Bounds on the magnetization of the t–J model on the three-leg ladder at n = 4/9

Spin-½ electrons move on an infinite one-dimensional lattice with sites A, B and C in each cell, and the operators c are projected so that no site is doubly occupied. Each cell's bonds, with the far end's cell offset in brackets, are of three types:
  α (legs): A–A(1), C–C(1)
  β (legs): B–B(1)
  γ (rungs): A–B, B–C
Coordination numbers are 3 for A and C, and 4 for B.

  H = Σ_bonds [−t T_ij + J(S_i·S_j − (1/4) n_i n_j)],

with T_ij = Σ_σ (c†_iσ c_jσ + h.c.), n_i = n_i↑ + n_i↓ and S_i the spin at i. Here t = 1 and J = 1. There are n = 4/9 electrons per site, or 4/3 per cell. Let m be twice the total Sᶻ per site, and e(m) the lowest energy per site at that m. How large can m be in a ground state, with and without a field term −b m?

Bounds are rounded outwards (lower ones down, upper ones up), the lines' intercepts down and trial values Φ up. Percentages come from the printed numbers, and the percentage of saturation is rounded up.

Lower bounds come from Anderson's argument. In a symmetry-averaged state equivalent terms have equal means, so one cell of H − μ Σ n_i − 2bSᶻ has the same mean as any cluster operator h with the same total coefficient for each type of term. That mean is at least the lowest level of h over all particle numbers. The equivalent sites are A ~ C. The coefficients are optimized on the sites A0 B0 A1 B1 A2, and then on A0 A1 B1 A2 B2 C2 A3 B3 A4, there with T_ij and S_i·S_j allowed on further pairs, in 5 s a point. Sites are named by position, so B1 is site B of cell 1. Upper bounds are from matrix-product states of bond dimension up to 56. The gap between the two is given relative to the energy 0.868 that the lowest trial state gains over uncorrelated sites, filled at random. These have energy −0.082.

At m = 1/9, with sites numbered from 1 as listed, the coefficients on five sites, at μ = −1.22 and b = 0.77, round to
  h = −1.02 T_13 − 0.98 T_35 − T_24 − 0.64 T_12 − 1.36 T_34 + 0.69 S_1·S_3 + 1.31 S_3·S_5 + S_2·S_4 + 0.59 S_1·S_2 + 1.41 S_3·S_4 − 0.24 n_1 n_3 − 0.26 n_3 n_5 − 0.25 n_2 n_4 − 0.16 n_1 n_2 − 0.34 n_3 n_4 + 0.49 n_1 + 1.58 n_3 + 0.37 n_5 + 0.49 n_2 + 0.73 n_4 − 1.16 Sᶻ_1 − 1.52 Sᶻ_3 − 0.4 Sᶻ_5 − 0.67 Sᶻ_2 − 0.87 Sᶻ_4.
With 0, 1, 2, … electrons the lowest levels are about 0.00, −1.86, −2.136, −2.134, −1.67, −0.28. The proved minimum gives e ≥ [−2.1358 − 1.22 × 4/3 + 0.77 × 1/3]/3 ≥ −1.169.

At m = 1/3, the coefficients on five sites, at μ = −1.2 and b = 0.88, round to
  h = −1.21 T_13 − 0.79 T_35 − T_24 − 0.82 T_12 − 1.18 T_34 + 0.66 S_1·S_3 + 1.34 S_3·S_5 + S_2·S_4 + 0.88 S_1·S_2 + 1.12 S_3·S_4 − 0.11 n_1 n_3 − 0.39 n_3 n_5 − 0.25 n_2 n_4 − 0.21 n_1 n_2 − 0.29 n_3 n_4 + 0.58 n_1 + 1.36 n_3 + 0.46 n_5 + 0.61 n_2 + 0.59 n_4 − 1.42 Sᶻ_1 − 1.72 Sᶻ_3 − 0.38 Sᶻ_5 − 0.77 Sᶻ_2 − 0.99 Sᶻ_4.
The levels are about 0.00, −2.02, −2.226, −2.228, −1.80, −0.53. The proved minimum gives e ≥ [−2.2276 − 1.2 × 4/3 + 0.88]/3 ≥ −0.983. A separate certificate, not shown, has less rounded coefficients, and its own minimum over all particle numbers gives −0.982.

The table's other lower bounds, including all those on 9 sites, come from separate certificates that are not shown. Unless stated otherwise, what follows uses the better lower bound in each row. Full polarization is m = 4/9. Each certificate holds at every m, as a line of slope b below e(m).
m | lower bound, 5 sites | lower bound, 9 sites | upper bound | gap | the better bound's line
0 | −1.216 | −1.047 | −0.950 | 11% | −1.047
1/9 | −1.169 | −1.042 | −0.940 | 12% | −1.054 + 0.108m
2/9 | −1.078 | −1.007 | −0.909 | 11% | −1.153 + 0.656m
1/3 | −0.982 | −0.909 | −0.825 | 9.7% | −1.218 + 0.926m
4/9 | −0.884 | −0.804 | −0.736 | 7.8% | –
At full polarization any large enough b will do, so no line is listed.

Without a field, no line may lie above a trial energy at the ground state's m. Here the state with m = 0 reaches −0.950, so m ≤ (−0.950 + 1.218)/0.926 ≤ 0.29. That is 66% of saturation at most. By convexity and spin reversal e(0) is the minimum, so full polarization costs at least −0.804 + 0.950 = 0.146 and at most −0.736 + 1.047 = 0.311 per site. To beat the state with m = 2/9, saturation needs b ≥ (−0.804 + 0.909)/(2/9) ≥ 0.472.

In a field, m minimizes e − bm. A line a + sm and a trial value Φ of e − bm then require a + (s − b)m ≤ Φ.
  At b = 0.2 the state with m = 1/9 reaches −0.962, so m ≤ (−0.962 + 1.218)/(0.926 − 0.2) ≤ 0.36.
  At b = 0.4 the state with m = 2/9 reaches −0.997, so m ≤ (−0.997 + 1.218)/(0.926 − 0.4) ≤ 0.43.
  At b = 0.7 the state with m = 2/9 reaches −1.064, so m ≥ (−1.064 + 1.047)/(0 − 0.7) ≥ 0.02.
  At b = 0.6 the table's lines give no useful limit on m.

Convexity also brackets the field that holds a given m between chords (lower limits under 0.01 are left out):
  m = 1/9: b ≤ (−0.736 + 1.042)/(1/3) ≤ 0.92
  m = 2/9: b ≤ (−0.736 + 1.007)/(2/9) ≤ 1.22
  m = 1/3: b ≥ (−0.909 + 0.940)/(2/9) ≥ 0.13 and b ≤ (−0.736 + 0.909)/(1/9) ≤ 1.56